The order of the levels of a Coulomb, logarithmic and linear potential for bottomonium

In the continuum in three dimensions, H = −0.2∇² + V(r), in GeV and GeV⁻¹, for two quarks of mass 5, with V(r) = −0.25/r + 0.4 ln r + 0.1r. A level's label starts with its number of radial nodes plus one. In what order do the lowest levels come, and how short a proof does each step have?

Bounds are rounded outwards (lower ones down, upper ones up), and each staircase's heights away from the curve that it bounds, sometimes with an extra margin. Gaps between levels come from the printed numbers.

At a fixed energy ε, w = √r times the radial function obeys w″ = Qw in the variable ln r, with Q = (ℓ + ½)² + 5r²(V − ε). By Sturm's theorem its zeros count the sector's levels below ε, and raising Q can only remove zeros. So a staircase above Q can prove that one level is below ε, and a staircase below Q that the next is above. The table lists consecutive levels from a validated integration, with the running number of states, not counting spin. It then gives the uncertified kinetic energy, the gap to the next level, between the middles of their intervals and relative to the lower one's kinetic energy, a separating ε, and the fewest steps found for the two staircases, with at most 60 each and round radii.

level | E between | states | ⟨T⟩ | gap | ε | steps
1s | 0.0910 and 0.0911 | 1 | 0.429 | 112% | 0.4 | 5 + 3
1p | 0.5725 and 0.5726 | 4 | 0.372 | 36% | 0.64 | 11 + 17
2s | 0.7074 and 0.7075 | 5 | 0.401 | 36% | 0.81 | 14 + 8
1d | 0.8500 and 0.8501 | 10 | 0.379 | 29% | 0.91 | 10 + 16
2p | 0.9610 and 0.9611 | 13 | 0.405 | 24% | 1.03 | 15 + 10
1f | 1.05850 and 1.05851 | 20 | 0.399 | 1.7% | – | none found
3s | 1.06509 and 1.06510 | 21 | 0.432 | 21% | 1.11 | 37 + 15
2d | 1.1544 and 1.1545 | 26 | 0.422 | 18% | 1.21 | 15 + 12
1g | 1.2310 and 1.2311 | 35 | 0.421 | – | – | –

Two of these pairs of staircases are written out below. On a step of height ±k², let a be k times its length in ln r. Then y = w′/w becomes k(y + k tanh a)/(k + y tanh a) for +k², and k(y − k tan a)/(k + y tan a) for −k². A finite first step starts w at y = k, and the last step adds a zero if it's entered with y < −k. A wall is an infinitely high step, which starts w at zero or ends the count. Each row gives the radius where a step ends, its height (proved in interval arithmetic), a, the new y and the zeros so far. The proof itself uses unrounded a and y.

For 2s < 0.81, Q = 0.05(5 − 25r − 81r² + 10r³) + 2r² ln r, and a staircase above Q must give at least two zeros:
r | height | a | y | zeros
0.135 | 0.26 | – | 0.5099 | 0
0.235 | −0.06 | 0.1358 | 0.3709 | 0
0.34 | −0.42 | 0.2394 | 0.1867 | 0
0.45 | −0.87 | 0.2614 | −0.05968 | 0
0.58 | −1.41 | 0.3013 | −0.4356 | 0
0.74 | −2.1 | 0.3530 | −1.090 | 0
1.5 | −3.01 | 1.226 | 7.902 | 1
1.8 | −7.22 | 0.4899 | 2.519 | 1
2.7 | −8.32 | 1.170 | −1.399 | 1
3.1 | −5.9 | 0.3356 | −2.811 | 1
3.5 | −1.6 | 0.1535 | −4.583 | 1
4.1 | 8.95 | 0.4734 | −10.06 | 1
5.5 | 57.19 | 2.222 | 8.933 | 2
∞ | wall | – | – | 2

For 1d > 0.81, Q = 6.25 − 1.25r − 4.05r² + 0.5r³ + 2r² ln r, and a staircase below Q must give no zeros:
r | height | a | y | zeros
0.86 | 2.27 | – | 1.507 | 0
1.15 | 0.58 | 0.2213 | 1.169 | 0
1.4 | −0.75 | 0.1704 | 0.8277 | 0
1.7 | −2.06 | 0.2787 | 0.3580 | 0
3 | −3.17 | 1.011 | −1.881 | 0
3.5 | −0.68 | 0.1271 | −2.804 | 0
4.2 | 4.39 | 0.3820 | −3.982 | 0
∞ | 17.23 | – | k ≈ 4.151 | 0

For 2p < 1.03, Q = 2.25 − 1.25r − 5.15r² + 0.5r³ + 2r² ln r, and a staircase above Q must give at least two zeros:
r | height | a | y | zeros
0.43 | 2.3 | – | 1.517 | 0
0.6 | 0.5 | 0.2356 | 1.123 | 0
0.78 | −0.6 | 0.2032 | 0.7418 | 0
0.92 | −1.9 | 0.2275 | 0.3758 | 0
1.05 | −3 | 0.2289 | −0.02648 | 0
1.2 | −4 | 0.2671 | −0.5758 | 0
1.4 | −5.2 | 0.3515 | −1.556 | 0
2.4 | −6.9 | 1.416 | 6.579 | 1
3.4 | −13.4 | 1.275 | −0.7877 | 1
3.8 | −10.8 | 0.3655 | −2.252 | 1
4.2 | −6.1 | 0.2472 | −3.735 | 1
4.7 | 2.9 | 0.1915 | −5.833 | 1
5.3 | 19.1 | 0.5251 | −10.44 | 1
6.8 | 90.2 | 2.367 | 13.85 | 2
∞ | wall | – | – | 2

For 1f > 1.03, Q = 12.25 − 1.25r − 5.15r² + 0.5r³ + 2r² ln r, and a staircase below Q must give no zeros:
r | height | a | y | zeros
1.25 | 4.31 | – | 2.076 | 0
1.6 | 1.52 | 0.3043 | 1.630 | 0
1.85 | −0.32 | 0.08213 | 1.280 | 0
2.1 | −1.92 | 0.1756 | 0.8882 | 0
2.4 | −3.42 | 0.2469 | 0.3765 | 0
3.6 | −4.6 | 0.8696 | −1.791 | 0
4.1 | −2.47 | 0.2044 | −2.772 | 0
4.6 | 2.45 | 0.1801 | −3.643 | 0
5.5 | 10.77 | 0.5864 | −4.612 | 0
∞ | 35.91 | – | k ≈ 5.992 | 0